Exactly solvable pieces for the SU(3) Heisenberg model on the centred pyrochlore lattice, J = (1, 1)

SU(3) spins, each with three colours, sit on the infinite centred pyrochlore lattice (an extra site inside every tetrahedron). Its 3D cell has six sites (A1 to A4, B1, B2), and A2(0,1,0) is A2 shifted by (0,1,0) cells. Each cell's 20 bonds form two symmetry classes:
class 1, J₁ = 1: A1–A2, A1–A2(0,1,0), A1–A3, A1–A3(1,0,0), A1–A4, A1–A4(0,0,−1), A2–A3, A2–A3(1,−1,0), A2–A4, A2–A4(0,−1,−1), A3–A4, A3–A4(−1,0,−1) (making a connected net)
class 2, J₂ = 1: A1–B1, A1–B2, A2–B1(0,−1,0), A2–B2, A3–B1(−1,0,0), A3–B2, A4–B1(0,0,1), A4–B2 (spokes, making a connected net)
H = Σ J Pᵢⱼ counts each bond once, and Pᵢⱼ swaps two sites' colours. Bound the ground-state energy per site, e.

Decimal bounds are rounded outwards (lower ones down, upper ones up). Gaps and percentages come from the printed numbers.

Let pₖ be the mean of ⟨P⟩ over class k. The classes have 2 and 4/3 bonds per site, so e = 2p₁ + (4/3)p₂. An operator inequality on a small piece, averaged over its symmetry copies, constrains p₁ and p₂ in any state. Minimizing e under such constraints gives a lower bound. A piece's sites are numbered as listed. The sum C of all swaps within a set equals Σ (column − row) over the boxes of its Young diagram, which has at most three rows, and subsets' diagrams combine by the Littlewood–Richardson rule. Diagrams are given by row lengths, in the order of the C terms.

Single bonds allow −1 ≤ p₁, p₂ ≤ 1, so e ≥ −10/3, with the optimum p = (−1, −1).

Stars.
(a) On the four-arm star {B1, A1, A2(0,1,0), A3(1,0,0), A4(0,0,−1)}, P₁₂+P₁₃+P₁₄+P₁₅ = C(1…5) − C(2…5) has minimum −2, at [2,2,1] [2,2] (C = −2, 0) and [3,1,1] [3,1] (C = 0, 2), and next −1, at [4,1] [4] (C = 5, 6). Its four bonds of class 2 give 4p₂ ≥ −2, which the last optimum's −4 violates.
(b) On the eight-arm star {A1, A2, A3, A4, B1, B2, A2(0,1,0), A3(1,0,0), A4(0,0,−1)}, P₁₂+P₁₃+P₁₄+P₁₅+P₁₆+P₁₇+P₁₈+P₁₉ = C(1…9) − C(2…9) has minimum −2, at [4,4,1] [4,4] (C = 6, 8), [5,3,1] [5,3] (C = 8, 10), [6,2,1] [6,2] (C = 12, 14) and others, and next −1. Its bonds 1–2, 1–3, 1–4, 1–7, 1–8, 1–9 (class 1) and 1–5, 1–6 (class 2) give 6p₁ + 2p₂ ≥ −2, which the last optimum's −8 violates.
By (a) and (b), e = (1/6)(4p₂) + (1/3)(6p₁ + 2p₂) ≥ −1/3 − 2/3 = −1, now at p = (−1/6, −1/2).

Simplices.
(c) On the 5-site simplex {A1, A2, A3, A4, B2}, P₁₂+P₁₃+P₁₄+P₁₅+P₂₃+P₂₄+P₂₅+P₃₄+P₃₅+P₄₅ = C(1…5) has minimum −2, at [2,2,1], and next 0, at [3,1,1]. Its bonds 1–2, 1–3, 1–4, 2–3, 2–4, 3–4 (class 1) and 1–5, 2–5, 3–5, 4–5 (class 2) give 6p₁ + 4p₂ ≥ −2, which the last optimum's −3 violates.
By (c), e = (1/3)(6p₁ + 4p₂) ≥ −2/3, now at p = (−1/3, 0).

Complete multipartite pieces.
(d) On the square {A1, A2, A3, A4} (opposite corners first), P₁₃+P₁₄+P₂₃+P₂₄ = C(1…4) − C(3,4) − C(1,2) has minimum −2, at [2,1,1] [2] [1,1] (C = −2, 1, −1) and [2,2] [2] [2] (C = 0, 1, 1), up to swapping like groups of sites, and next 0, for example at [2,1,1] [1,1] [1,1] (C = −2, −1, −1). Its four bonds of class 1 give 4p₁ ≥ −2, which the last optimum's −4/3 satisfies.
They gain nothing, as p = (−1/3, 0) still satisfies all 3 inequalities kept for these pieces. The others are 2p₁ + 2p₂ ≥ −2, from equal weights on the square {A1, A2, A3, B2} (opposite corners first); and 4p₁ + 2p₂ ≥ −3, from equal weights on the complete bipartite graph of 2 + 3 sites {A1, A2, A3, A4, B2}.

Pieces with weighted inner bonds.
(e) On the 9-site piece {A1, A2, A3, A4, B2, B1, A2(0,1,0), A3(1,0,0), A4(0,0,−1)}, 2(P₁₂+P₁₃+P₁₄+P₁₅+P₁₆+P₁₇+P₁₈+P₁₉) + P₂₃+P₂₄+P₂₅+P₃₄+P₃₅+P₄₅+P₆₇+P₆₈+P₆₉+P₇₈+P₇₉+P₈₉ = 2C(1…9) − 2C(2…9) + C(6…9) + C(2…5) has minimum −4, at [3³] [3,3,2] [2,1,1] [2,1,1] (C = 0, 0, −2, −2), [4,3,2] [4,3,1] [2,2] [2,1,1] (C = 3, 4, 0, −2) and [4,4,1] [4,4] [2,2] [2,2] (C = 6, 8, 0, 0), up to swapping like groups of sites, and next −2. Its twelve class-1 and eight class-2 bonds, counted with their weights, give 18p₁ + 10p₂ ≥ −4, which the last optimum's −6 violates.
By (a) and (e), e = (1/18)(4p₂) + (1/9)(18p₁ + 10p₂) ≥ −1/9 − 4/9 = −5/9, now at p = (1/18, −1/2).

Trial states give upper bounds.
A group of n sites, antisymmetrized in n colours, has P = −1 inside. Between groups of n and m sites with s colours in common, ⟨P⟩ = s/(nm).
Colour {A1, B1} with 1,2, {A2, A4} with 2,3 and {A3, B2} with 1,3, and repeat in every cell. Then p₁ = (−1 + 10 × 1/4 + 1/2)/12 = 1/6 and p₂ = (2 × (−1) + 6 × 1/4)/8 = −1/16, so e ≤ 1/4 = 0.25.
Colour {A1, A2, B2} with 1,2,3 and {A3, B1(−1,0,0), A4(−1,0,−1)} with 1,2,3, and repeat in every cell. Then p₁ = (2 × (−1) + 10 × 1/3)/12 = 1/9 and p₂ = (4 × (−1) + 4 × 1/3)/8 = −1/3, so e ≤ −2/9 < −0.2222.
Random colours have e = 10/9, and the second state gains 4/3 on that.

Each row keeps the pieces above it, except in the last column. Gaps run from the exact fractions above to the −2/9 of the second state, relative to that gain.
pieces added | inequalities kept for these pieces (the strongest for each left side) | e ≥ | gap | e ≥ from these and single bonds
single bonds | 4 | −3.3334 | 233% | −3.3334
stars | 6 | −1.0000 | 58% | −1.0000
simplices | 4 | −0.6667 | 33% | −0.6667
complete multipartite pieces | 3 | −0.6667 | 33% | −1.6667
pieces with weighted inner bonds | 56 | −0.5556 | 25% | −0.5715
The last column also rests on:
  6p₁ + 8p₂ ≥ −4, from weights 1 (1–2, 1–3, 1–4, 1–5, 1–6, 1–7, 1–8, 1–9, 2–3, 2–4, 2–5, 6–7, 6–8, 6–9) on the 9-site piece {A1, B1, A2(0,1,0), A3(1,0,0), A4(0,0,−1), B2, A2, A3, A4}
  for complete multipartite pieces, e = (1/6)(4p₁) + (2/3)(2p₁ + 2p₂) ≥ −1/3 − 4/3 = −5/3
  for pieces with weighted inner bonds, e = (1/21)(6p₁ + 8p₂) + (2/21)(18p₁ + 10p₂) ≥ −4/21 − 8/21 = −4/7
Of the inequalities kept in all rows together, 61 aren't printed above, as no bound in the table needs them.

So −0.5556 ≤ e ≤ −0.2222. The second state leaves slack 2/3 in (a) and 8/3 in (e). Multiplied by 1/18 and 1/9, that is 11% and 89% of the gap of 1/3. With e ≤ −2/9, single bonds and the lettered inequalities force −0.500 ≤ p₁ ≤ 0.223; −0.500 ≤ p₂ ≤ 0.584.

Varying J₂ alone also uses:
  24p₁ ≥ −6, from weights 3 (1–2, 1–3, 1–4, 1–5, 1–6, 1–7) and 1 (2–3, 2–4, 3–4, 5–6, 5–7, 6–7) on the 7-site piece {A1, A2, A3, A4, A2(0,1,0), A3(1,0,0), A4(0,0,−1)}
The bound is then a broken line:
J₂ | optimal p | e ≥
0 to 5/6 | (−1/4, 1/20) | −1/2 + (1/15)J₂
5/6 to 2 | (1/18, −1/2) | 1/9 − (2/3)J₂